Weighted clusters for the spin-3/2 Heisenberg model on the bilayer square lattice, J = (1, 0.6)

Spins 3/2 sit on the infinite bilayer square lattice. Its 2D cell has two sites (A1, A2), and A1(1,0) is A1 shifted by (1,0) cells. Each cell's five bonds form two symmetry classes:
class 1, J₁ = 1: A1–A1(1,0), A1–A1(0,1), A2–A2(1,0), A2–A2(0,1) (in a layer, making separate nets)
class 2, J₂ = 0.6: A1–A2 (rungs, making dimers)
H = Σ J Sᵢ·Sⱼ counts each bond once, with ħ = 1. Bound the ground-state energy per site, e.

Bounds are rounded outwards (lower ones down, upper ones up), and a tiny safety margin can shift even round values. Gaps and percentages come from the printed numbers.

Let c₁, c₂ be the means of ⟨S·S⟩ over each class. Then e = 2c₁ + 0.3 c₂. Adding angular momenta shows 4c₁ ≥ −21/2 on a four-arm star (A1, A1(1,0), A1(−1,0), A1(0,1), A1(0,−1)) and 4c₁ + c₂ ≥ −51/4 on a five-arm star (A1, A2, A1(1,0), A1(−1,0), A1(0,1), A1(0,−1)). Multiplying by 0.2 and 0.3 and summing gives e ≥ −5.9250.

Any state bounds e from above. These repeat a unit along the given cell vectors, perhaps with commuting or disjoint gates on top, so that interval arithmetic can evaluate them on the infinite lattice.
optimized unit | repeated by | e ≤
four unentangled spins | (1,1) (1,−1) | −5.175 + 10⁻⁶
four spins with 10 commuting gates exp(−iθSᶻSᶻ), one a bond, in local axes | (1,1) (1,−1) | −5.5429
two 8-site clusters | (2,−2) (1,3) | −5.4060
two 8-site clusters joined by eight 2-site gates | (2,2) (2,−2) | −5.5062

For Anderson's cluster bound, spread one cell's total couplings, 4 for c₁ and 0.6 for c₂, over the matching terms in a cluster, to make an operator W. Averaged over its symmetry copies, ⟨W⟩ = 2e in the ground state, so e ≥ λ/2 for its lowest eigenvalue λ. The weights can be tuned, and other terms added with weights that cancel over equivalent places, since neither changes that average. These are five of 16 clusters tried with tuned weights, each the best trade-off of bound and simplicity in its size range, except IV, picked as a weaker contrast:
I, a class-1 bond with one of its eight neighbours: A1, A1(1,0), A2
II, A1 with four of its five neighbours: A1, A1(−1,0), A1(0,1), A1(0,−1), A2
III, A1 with its five neighbours: A1, A2, A1(1,0), A1(−1,0), A1(0,1), A1(0,−1)
IV, a square with two of its twelve neighbours: A1, A2, A2(1,0), A1(1,0), A1(−1,0), A2(−1,0)
V, a square with four of its twelve neighbours: A1, A2, A2(1,0), A1(1,0), A1(−1,0), A2(−1,0), A1(0,1), A1(0,−1)

The table has certified lower bounds on e, with the number of free weights in brackets. The gap is from a row's best bound to the best trial state's energy, relative to that energy's magnitude, 5.5429.
cluster | sites | bonds by class | equal weights | tuned weights | added pair terms | added four-site terms | gap | seconds
I | 3 | 1+1 | −7.7088 | none free | none free | not run | 39% | <0.1
II | 5 | 3+1 | −6.0991 | −6.0991 (1) | −6.0991 (4) | −6.0991 (5) | 10% | <0.1
III | 6 | 4+1 | −5.8847 | none free | none free | none free | 6.2% | <0.1
IV | 6 | 4+3 | −6.6601 | −6.4541 (1) | −6.4541 (2) | none free | 16% | 0.2
V | 8 | 6+3 | −6.1360 | −5.8819 (3) | −5.8768 (14) | not run | 6.0% | 9
On V, tuned weights close 43% of the gap from −6.1360 and added pair terms 0.86%. The 5 sites of II beat the 6 of IV by 0.355.

Number the sites of III from 1 to 6. Equal weights put 1 for c₁ on 1–3, 1–4, 1–5, 1–6; 0.6 for c₂ on 1–2. For total Sᶻ = 4, 5, 6, 7, 8, W's lowest levels are −11.7693, −11.7693, −11.7693, −5.3479, 2.0227, and no other sector goes below the least of them. Interval Cholesky factorization proves W ≥ −11.7694, so e ≥ −5.8847.

The best lower bound is the table's entry for V with added pair terms, whose certificate isn't printed. So −5.8768 ≤ e ≤ −5.5429, which is 0.3679 to 0.7018 below the unentangled state's −5.175. Quantum Monte Carlo on 968 sites at temperature 1/20 gives an uncertified −5.6177 ± 0.0008, 78% of the way from the lower bound to the upper.
uncertified mean | optimum of cluster V | best trial state | difference × coefficient in e
c₁ | −2.5739 | −2.4288 | 0.2902
c₂ | −2.4293 | −2.2843 | 0.0435
The last column adds up to 0.3337, which differs from cluster V's gap of 0.3339 owing to rounding.

Reusing cluster III, without added terms, at other values of J₂ gives these bounds, beside its uncertified means:
J₂ | e ≥ | c₁ | c₂
0 | −5.2501 | −2.62 | 0.34
0.2 | −5.4445 | −2.62 | −2.04
0.4 | −5.6571 | −2.61 | −2.21
0.8 | −6.1247 | −2.57 | −2.45
1 | −6.3751 | −2.55 | −2.55
1.4 | −6.9009 | −2.50 | −2.70
Used as a trial state at another J₂, the original ground state has energy e + (0.5 c₂)(J₂ − 0.6), which can't be below that row's bound. Since e ≤ −5.5429, J₂ = 1.4 gives c₂ ≥ (−6.9009 + 5.5429)/0.4 ≥ −3.395 and J₂ = 0 gives c₂ ≤ (−5.2501 + 5.5429)/(−0.3) ≤ −0.976.